Two bosons on a ring with a barrier

Two bosons (ħ = m = 1) move in the continuum on a ring of circumference 6, with −3 ≤ x ≤ 3, in the potential v(x) = 2χ[−0.25, 0.25], where χ is 1 on its interval and 0 elsewhere. They have the Rydberg-dressed repulsion w(r) = 2/[1 + r⁶] along the chord r = (6/π)|sin(πΔx/6)|. E is the lowest level without flux. What does a flux Φ of half a quantum do?

Bounds, including those on w and one-particle levels, are rounded outwards (lower ones down, upper ones up). Tabulated gaps come from the printed numbers.

The lowest one-particle levels are:
Φ | orbital | free wavenumber | energy to first order in v | certified at least
0 | 1 | 0 | 0 + 0.167 | 0.085
0 | 2, 3 | ±(1/3)π | 0.548 + 0.167 ± 0.159 | 0.555, 0.832
0 | 4, 5 | ±(2/3)π | 2.193 + 0.167 ± 0.138 | 2.219, 2.514
½ | 1, 2 | ±(1/6)π | 0.137 + 0.167 ± 0.165 | 0.138, 0.353
Dropping w gives E ≥ 2 × 0.085 = 0.170, and w ≥ w(6/π) ≥ 0.040 raises that to 0.210.

A preliminary trial state gives E ≤ 0.64. Bazley's inequality w ≥ P[P(w + c)⁻¹P]⁻¹P − c holds for any projection P and shift c > 0. If P keeps the orbital products with energy under the cutoff 0.64 + c, all others stay at or above 0.64, and a finite matrix gives the bound. For the orbitals (1,1) alone, ⟨w⟩ ≈ 0.873 would become 1/0.8393 − 0.7 ≈ 0.491 at c = 0.7. The cutoff 1.34 keeps (1,1), (1,2), (1,3) and (2,2), where 1/(w + 0.7) ≈ [[0.839, 0, −0.157, −0.284], [0, 0.612, 0, 0], [−0.157, 0, 0.711, 0.138], [−0.284, 0, 0.138, 0.881]]. From unrounded entries and orbital energies, H becomes [[0.841, 0, 0.223, 0.407], [0, 1.574, 0, 0], [0.223, 0, 1.704, −0.161], [0.407, 0, −0.161, 1.702]], which gives 0.613. The final trial state's main configurations in the first eight orbitals have these uncertified weights.
orbitals | energy | in that matrix's lowest state | in the final trial state
(1,1) | 2 × 0.085 = 0.170 | 0.8054 | 0.7622
(2,2) | 2 × 0.555 = 1.110 | 0.1375 | 0.1448
(1,3) | 0.085 + 0.832 = 0.917 | 0.0570 | 0.0618
(3,3) | 2 × 0.832 = 1.664 | left out | 0.0304
(2,4) | 0.555 + 2.219 = 2.774 | left out | 0.0004
all others | – | 0.0001 | 0.0004

Rayleigh–Ritz gives upper bounds, and gaps are relative to w's effect, 0.464.
c | cutoff | states | lower | upper | gap | time
0.7 | 1.34 | 4 | 0.613 | 0.695 | 18% | 20 ms
3 | 3.64 | 12 | 0.6326 | 0.6352 | 0.56% | 20 ms
10 | 10.64 | 34 | 0.63408 | 0.63448 | 0.086% | 20 ms
30 | 30.64 | 94 | 0.634232 | 0.634270 | 0.0082% | 30 ms
So 0.634232 ≤ E ≤ 0.634270. Even without w, the enclosures of the orbital energies would leave a gap of 1.9×10⁻⁵. The trial state has ⟨w⟩ ≈ 0.234 and largest natural occupations 1.627, 0.290, 0.083, under 0.001.

The same method encloses the other state.
state | bound without w | main orbitals and weight | lower | upper | minus E
lowest level at Φ = ½ | 0.276 | (1,1), 57% | 0.779825 | 0.779844 | [0.145555, 0.145612]
The flux raises the ground state by between 0.145555 and 0.145612.

Other repulsions give:
w | ground state at Φ = 0 | at Φ = ½ | shift
0.2/[1 + r⁶] | [0.25205, 0.25208] | [0.37398, 0.37399] | [0.12190, 0.12194]
0.5/[1 + r⁶] | [0.35414, 0.35417] | [0.49248, 0.49250] | [0.13831, 0.13836]
1/[1 + r⁶] | [0.47993, 0.47997] | [0.62889, 0.62891] | [0.14892, 0.14898]
3/[1 + r⁶] | [0.73169, 0.73174] | [0.87165, 0.87169] | [0.13991, 0.14000]